The low levels of an electron and 5 charges in a centred flattened tetrahedron

Centre 1 (charge 4) is at (0,0,0); centres 2,3 (charge −0.1) are at height z = 1.12, 3.84 from the z axis, at azimuths 0° and 180°; centres 4,5 (charge −0.1) are at height z = −1.12, 3.84 from the z axis, at azimuths 90° and 270°. They are held fixed. An electron in ℝ³, at distances r₁, …, r₅ from them, has H = −½Δ − 4/r₁ + 0.1/r₂ + 0.1/r₃ + 0.1/r₄ + 0.1/r₅ in atomic units. Which levels lie below −0.605, and in what order?

Bounds are rounded outwards (lower ones down, upper ones up). Gaps come from the printed bounds.

The point group D₂d makes the sites within {2–5} equivalent. Its 5 symmetry sectors are named here by a function that belongs to each, about the centroid, (s) being the invariant one; (x,y) is 2-fold. The second level of (s) is called 2(s). One s orbital on each of the 5 sites spans 2×(s), (x,y) and (z), and the 15 p orbitals span 2×(s), 4×(x,y), 3×(z), (xy) and (xyz).

Charge 4 alone has shells at −8, −2 and −8/9, and the others add 0.100 at its site. First-order perturbation theory within each shell is uncertified, and its states, described in brackets, needn't resemble the true ones. Matched to each sector's levels by rank, it puts 1(s) (1s) near −7.900, 1(z) (2p) near −1.902, 2(s) (2s) near −1.900, 1(x,y) (2p) near −1.899, 2(z) (mostly 3p) near −0.8011, 3(s) (mostly 3d) near −0.8010, 2(x,y) (mostly 3d) near −0.7955, 1(xy) (3d) near −0.7897, 4(s) (mostly 3s) near −0.7861, 3(x,y) (mostly 3p) near −0.7852 and 3(z) (mostly 3d) near −0.7800.

By Birman–Schwinger, the levels below −(1.1)²/2 are as many as the eigenvalues above 1.1 of Σ ZᵢPᵢₙ/n, where Zᵢ is site i's charge and Pᵢₙ projects on its shell n of Sturmians (hydrogen orbitals with exponent 1.1) in the inner product of −½Δ + 0.605. Past shell N, 0 ≤ 1/n ≤ 1/(N+1). The count is largest with 1/(N+1) for the charge 4 and 0 for the negative ones, and smallest the other way round. The larger count is finite once 4/(N+1) < 1.1, from N = 3 on. Interval arithmetic gives these numbers of levels in each sector, and of states in all:
N | (s) | (x,y) | (z) | (xy) | others | states | time
2 | ≥2 | ≥1 | ≥1 | ≥0 | ≥0 | ≥5 | 7 ms
3 | 4 | 3 | 3 | 1 | 0 | 14 | 10 ms
So exactly 14 states, not counting spin, lie below −0.605.

Moving the exponent from 1.1 until a count changes encloses each level E.
level | N=4 (0.1 s) | N=8 (0.5 s) | N=11 (2.8 s) | functions | last gap/(−E)
1(s) | [−8.00, −7.68] | [−8.00, −7.82] | [−7.958, −7.858] | 368 | 1%
2(s) | [−1.97, −1.83] | [−1.917, −1.871] | [−1.915, −1.882] | 368 | 2%
3(s) | [−0.861, −0.775] | [−0.810, −0.794] | [−0.8054, −0.7972] | 368 | 1%
4(s) | [−0.835, −0.754] | [−0.795, −0.775] | [−0.791, −0.779] | 368 | 2%
1(x,y) | [−1.99, −1.83] | [−1.931, −1.886] | [−1.913, −1.893] | 631 | 1%
2(x,y) | [−0.856, −0.771] | [−0.809, −0.791] | [−0.8017, −0.7940] | 631 | 1%
3(x,y) | [−0.829, −0.752] | [−0.801, −0.776] | [−0.794, −0.781] | 631 | 2%
1(z) | [−2.00, −1.84] | [−1.933, −1.889] | [−1.915, −1.896] | 365 | 1%
2(z) | [−0.842, −0.768] | [−0.818, −0.791] | [−0.811, −0.796] | 365 | 2%
3(z) | [−0.838, −0.755] | [−0.793, −0.777] | [−0.7843, −0.7793] | 365 | 0.6%
1(xy) | [−0.847, −0.766] | [−0.801, −0.787] | [−0.7933, −0.7889] | 269 | 0.6%
Of 43 pairs of levels in different sectors, these columns order 22, 23 and 32. N = 11 proves 1(s) < (2(s), 1(z), 1(x,y), not fully ordered) < (2(z), 3(s), 2(x,y), 3(x,y), 1(xy), 4(s), 3(z), not fully ordered).

The counts are also what Lehmann's method needs. If (H−λ)(H+0.605) is negative on the span of m independent trial functions of a sector, the top m of its counted levels lie above λ. With Ritz's upper bounds, even-tempered s, p, d and f Gaussians of that symmetry give
1(s) in [−7.90030, −7.89998], 2(s) in [−1.90035, −1.89999], 3(s) in [−0.80203, −0.80124] and 4(s) in [−0.78766, −0.78672] (154 functions, 4.6 s);
1(x,y) in [−1.89925, −1.89909], 2(x,y) in [−0.79640, −0.79565] and 3(x,y) in [−0.78668, −0.78587] (184 functions, 11 s);
1(z) in [−1.90195, −1.90176], 2(z) in [−0.80236, −0.80135] and 3(z) in [−0.78113, −0.78047] (135 functions, 4.5 s);
1(xy) in [−0.79044, −0.78977] (54 functions, 2.1 s).
Taking the better of each pair of bounds, 1(s) < 1(z) < 2(s) < 1(x,y) < (2(z), 3(s), overlapping) < 2(x,y) < 1(xy) < 4(s) < 3(x,y) < 3(z).

The first excitation, to 1(z), costs between 5.99 and 6.00. Among the pairs of levels in different sectors that the first-order estimate orders, these bounds confirm 42 and reverse none.

With all lengths times 1.5, N = 11 gives 1(s) in [−8.00, −7.86], 1(z) in [−1.960, −1.922], 2(s) in [−1.945, −1.910], 1(x,y) in [−1.959, −1.921], 2(z) in [−0.838, −0.818], 3(s) in [−0.834, −0.821], 2(x,y) in [−0.834, −0.820], 1(xy) in [−0.831, −0.818], 4(s) in [−0.826, −0.809], 3(x,y) in [−0.832, −0.811] and 3(z) in [−0.829, −0.815]. These enclosures don't show that any pair changes order.